Freezing one spin at a time: a lower bound for an acyclic C₁₁H₁₃ cation in the Hubbard model

The neutral parent is C₁₁H₁₃, with the SMILES [CH2]C(=C)C=CC=C([CH2])C([CH2])=C. Its 11 carbons, numbered in that order, have one π orbital each, and the 10 bonds are 1–2–3, 4–5–6–7–8, 9–10, 2–4, 7–9 and 9–11. The Hamiltonian is H = −t Σ hᵢⱼ + U Σ nᵢ↑nᵢ↓, where hᵢⱼ = Σσ (c†ᵢσ cⱼσ + h.c.) hops along a bond. Here t = 1 and U = 6, so energies are in units of t.

We bound E₀, the lowest energy of this finite lattice model with 10 π electrons, from below using only 11×11 matrices.

Bounds are rounded outwards (lower ones down, upper ones up), unless marked “about”. Gaps and percentages come from the printed numbers.

The Hückel levels are ±2.101, ±1.848, ±1.259, ±0.765 and 0 (three times), so 10 free electrons leave an open shell, with two in the three orbitals at 0. Minimizing the one-body part and the interaction separately gives about −11.95. From above, the best determinant found, which breaks spin symmetry with |n↑ − n↓| up to 0.95, gives −4.168 and a Lanczos vector of spin 1 over 213,444 determinants gives E₀ ≤ −5.460, a correlation energy of 1.292.

Every multiplet has a state with five electrons of each spin. Write H = H↑ + H↓, where H↑ has the up spins' one-body terms and half of the interaction. The down electrons don't move in H↑ (a Falicov–Kimball model), so its minimum is found by freezing them on five atoms, raising those by 3, and filling the lowest five levels. H↓ has the same minimum. There are 462 patterns, in 245 symmetry classes, and all were bounded in interval arithmetic in 0.02 s. These are the lowest eight and the highest two. A bond is cut if just one of its ends holds a frozen electron.

frozen on | equivalent patterns | bonds cut | moving electrons there | energy ≥
{1, 3, 4, 6, 8} | 1 | 7 | 0.40 | −3.5043
{1, 3, 4, 10, 11} | 1 | 6 | 0.37 | −3.3932
{1, 3, 7, 10, 11} | 1 | 7 | 0.41 | −3.3848
{1, 3, 4, 8, 9} | 1 | 8 | 0.43 | −3.3328
{1, 3, 5, 10, 11} | 1 | 6 | 0.41 | −3.3237
{1, 3, 6, 8, 9} | 1 | 8 | 0.43 | −3.3158
{5, 7, 8, 10, 11} | 1 | 6 | 0.36 | −3.3085
{1, 5, 7, 10, 11} | 2 | 8 | 0.42 | −3.2974
{2, 4, 5, 7, 9} | 1 | 7 | not unique | −2.0745
{2, 5, 6, 7, 9} | 1 | 7 | not unique | −2.0398

With {1, 3, 4, 6, 8} frozen, the filled levels are −1.823, −0.935, −0.550, −0.196 and 0, and the next is 1.600. Before rounding, the filled levels add up to the table's first energy, so E₀ ≥ 2×(−3.5043) = −7.0086. That closes 76% of the distance from −11.95 to the upper bound and leaves 120% of the correlation energy.

Nothing yet makes the frozen and the moving electrons share one density, as the two spins do at Sᶻ = 0 in any multiplet. Adding Σ wᵢ(nᵢ↑ − nᵢ↓) to H↑ and subtracting it from H↓ leaves H unchanged, and keeps the halves mirror images. A moving electron now pays wᵢ and a frozen one −wᵢ. The table gives mean densities per spin and atom for the pattern above, each rounded on its own, and tuned values of w, with w₁ = 0.

equivalent atoms | frozen | moving | trial state | w
1, 3 | 1 | 0.06 | 0.48 | 0
2 | 0 | 0.83 | 0.45 | 0.22
4 | 1 | 0.11 | 0.41 | 0.09
5 | 0 | 0.88 | 0.42 | 0.11
6 | 1 | 0.11 | 0.40 | 0.1
7 | 0 | 0.79 | 0.43 | 0.18
8 | 1 | 0.06 | 0.46 | 0
9 | 0 | 0.49 | 0.48 | 0.21
10, 11 | 0 | 0.80 | 0.49 | 0

lowest patterns now | bonds cut | filled levels' sum ≥ | Σw over the pattern | energy ≥
{1, 2, 5, 6, 8} | 5 | −2.7369 | 0.43 | −3.1669
{1, 2, 7, 10, 11} | 7 | −2.7665 | 0.4 | −3.1665
{1, 2, 7, 9, 10} | 5 | −2.5564 | 0.61 | −3.1664
{4, 6, 8, 9, 10} | 7 | −2.7660 | 0.4 | −3.1660
{1, 2, 5, 9, 10} | 6 | −2.6244 | 0.54 | −3.1644
{5, 6, 8, 9, 10} | 5 | −2.7421 | 0.42 | −3.1621

So E₀ ≥ 2×(−3.1669) = −6.3338, and the gap shrinks by 44%, to 68% of the correlation energy. For other U and electron numbers N the same steps give:

U | N | a lowest pattern at w = 0 | bonds cut | E₀ ≥ | with tuned w | E₀ ≤ (determinant)
−4 | 10 | {2, 5, 7, 10, 11} | 10 | −26.591 | −26.381 | −24.625
0.5 | 10 | {1, 3, 4, 6, 8} | 7 | −11.235 | −11.100 | −10.924
2 | 10 | {1, 3, 4, 6, 8} | 7 | −9.521 | −9.062 | −8.074
4 | 10 | {1, 3, 4, 6, 8} | 7 | −7.994 | −7.358 | −5.455
8 | 10 | {1, 3, 4, 6, 8} | 7 | −6.343 | −5.693 | −3.491
16 | 10 | {1, 3, 4, 6, 8} | 7 | −5.058 | −4.643 | −2.623
6 | 8 | {1, 3, 8, 10} | 4 | −9.317 | −7.958 | −5.794
6 | 12 | {2, 5, 7, 9, 10, 11} | 7 | −1.009 | −0.334 | 1.832